Handy–Bessis bounds for a planar rotor in the potential −6 cos 2φ − 4 cos 3φ

A planar rotor has H = n² + V in units of its rotational constant, with V = −6 cos 2φ − 4 cos 3φ and n = −i d/dφ on functions of period 2π. V has a local minimum of −10.0 at φ = 0; local minima of −3.09 at φ ≈ ±2.51; a local maximum of −2.00 at φ = π; local maxima of 8.09 at φ ≈ ±1.26. Bound the lowest level, E₀.

Bounds, including derived ones, are rounded outwards (lower ones down, upper ones up). Widths come from the printed numbers.

The lowest state has no node, so cₜ = ∫ψ cos tφ dφ are the moments of a positive measure. For a test function h, (H − E)h = R with
  R = −h″ + (−6 cos 2φ − 4 cos 3φ − E)h.
At E = E₀, ∫Rψ dφ = 0. Taking h = cos tφ gives
  −2cₜ₊₃ − 3cₜ₊₂ + [t² − E]cₜ − 3cₜ₋₂ − 2cₜ₋₃ = 0
With c₀ = 1, in terms of E, c₁ and c₂,
  c₃ = −0.25E − 1.5c₂
  c₄ = 0.375E − c₁ − 0.5Ec₁ + 1.25c₂
  c₅ = (−24 − 9E + 8c₁ + 12Ec₁ + 2c₂ − 8Ec₂)/16
  c₆ = (40 − 9E + 4E² − 72c₁ − 36Ec₁ − 222c₂ + 48Ec₂)/32
  c₇ = (−120 + 219E − 24E² − 360c₁ − 116Ec₁ + 16E²c₁ + 1210c₂ − 184Ec₂)/64

Their Toeplitz matrix must be positive. Where that fails, some h has R > 0, which the integral above forbids at E₀. At E = −5.5,
  h = 14.3 − 14 cos φ + 10 cos 2φ + cos 5φ
  h″ = 14 cos φ − 40 cos 2φ − 25 cos 5φ
  R = 48.65 − 69 cos φ + 35.2 cos 2φ − 18.2 cos 3φ − 2 cos 4φ + 10.5 cos 5φ − 3 cos 7φ − 2 cos 8φ
R is positive, with minimum 0.15 at φ = 0. As h > 0 too, the local energy E + R/h exceeds E, and E₀ > −5.5 (Barta).
At E = −4.2,
  h = 16 − 30 cos φ + 7 cos 2φ − 4 cos 3φ − cos 5φ
  h″ = 30 cos φ − 28 cos 2φ + 36 cos 3φ + 25 cos 5φ
  R = 54.2 − 68 cos φ + 23.4 cos 2φ − 23.8 cos 3φ + 39 cos 4φ − 31.2 cos 5φ + 8 cos 6φ + 3 cos 7φ + 2 cos 8φ
R is positive, with minimum 0.27 at φ ≈ ±0.372. Here h changes sign at φ ≈ ±0.942. Kept only where h < 0, so that hR < 0, the test function is a trial state of energy below E, so E₀ < −4.2.
The table has the best bounds found as more moments are used, each with an exactly checked h. Diagonalization guides the search for E. The interval's width is relative to the first excitation energy, E₁ − E₀ ≈ 3.51.

moments up to | largest parity block | E₀ | width | seconds
harmonic 4 | 3 | [−9.6, 7.8] | 5.0 | 0.04
harmonic 6 | 4 | [−6.5, −0.7] | 1.7 | 0.04
harmonic 8 | 5 | [−5.36, −4.4] | 0.27 | 0.04
harmonic 10 | 6 | [−5.07, −4.93] | 0.040 | 0.06
harmonic 12 | 7 | [−5.007, −4.991] | 0.0046 | 0.06
harmonic 14 | 8 | [−4.9994, −4.9980] | 4.0×10⁻⁴ | 0.07
harmonic 16 | 9 | [−4.998765, −4.998678] | 2.5×10⁻⁵ | 0.07
harmonic 20 | 11 | [−4.99872198, −4.99872175] | 6.6×10⁻⁸ | 0.1

Perturbation theory about the free rotor multiplies its lowest state by 1 + h₁ + h₂ + …, with
  h₁ = (27 cos 2φ + 8 cos 3φ)/18
  h₂ = (280800 cos φ + 18225 cos 4φ + 11232 cos 5φ + 1600 cos 6φ)/64800
Its energy term vanishes at order 3. Its partial sums, of the terms as rounded, compare with the best bounds on E₀ as follows.

order | energy term | sum | (sum − nearer bound)/(E₁ − E₀)
0 and 1 | 0 | 0 | 1.4
2 | −97/18 ≈ −5.389 | −5.389 | −0.11
4 | ≈ −3.813 | −9.202 | −1.2
5 | −30.625 | −39.827 | −9.9
6 | ≈ −46.153 | −85.980 | −23

Let E* be the lowest level for V = −6 cos 2φ − 2 cos 3φ. With test functions h,
  R = −h″ + (−6 cos 2φ − 2 cos 3φ − E)h
  −cₜ₊₃ − 3cₜ₊₂ + [t² − E]cₜ − 3cₜ₋₂ − cₜ₋₃ = 0
  c₃ = −0.5E − 3c₂
  c₄ = 1.5E − 2c₁ − Ec₁ + 8c₂
  c₅ = −3 − 4.5E + 5c₁ + 3Ec₁ − 20c₂ − Ec₂
At E = −3.88,
  h = 72.1 + 10 cos φ + 66 cos 2φ + 14 cos 3φ + 10 cos 4φ + 5 cos 5φ + cos 7φ
  h″ = −10 cos φ − 264 cos 2φ − 126 cos 3φ − 160 cos 4φ − 125 cos 5φ − 49 cos 7φ
  R = 67.748 − 99.2 cos φ + 42.48 cos 2φ − 8.88 cos 3φ − 10.2 cos 4φ + 33.4 cos 5φ − 44 cos 6φ + 27.88 cos 7φ − 5 cos 8φ − 3 cos 9φ − cos 10φ
R is positive, with minimum 0.20 at φ ≈ ±0.615. Also h > 0, so E* > −3.88.
At E = −3.79,
  h = −3.6 − 109 cos φ − 16 cos 2φ − 28 cos 3φ − 7 cos 4φ − 5 cos 5φ − cos 7φ
  h″ = 109 cos φ + 64 cos 2φ + 252 cos 3φ + 112 cos 4φ + 125 cos 5φ + 49 cos 7φ
  R = 62.356 − 88.11 cos φ + 31.96 cos 2φ − 8.92 cos 3φ + 19.47 cos 4φ − 40.95 cos 5φ + 49 cos 6φ − 30.79 cos 7φ + 5 cos 8φ + 3 cos 9φ + cos 10φ
R is positive, with minimum 0.18 at φ ≈ ±0.287. Here h changes sign at φ ≈ ±1.44, so E* < −3.79.
Moments up to harmonic 20 put E* in [−3.83471375, −3.83471372], and E* − E₀ in [1.16400800, 1.16400826].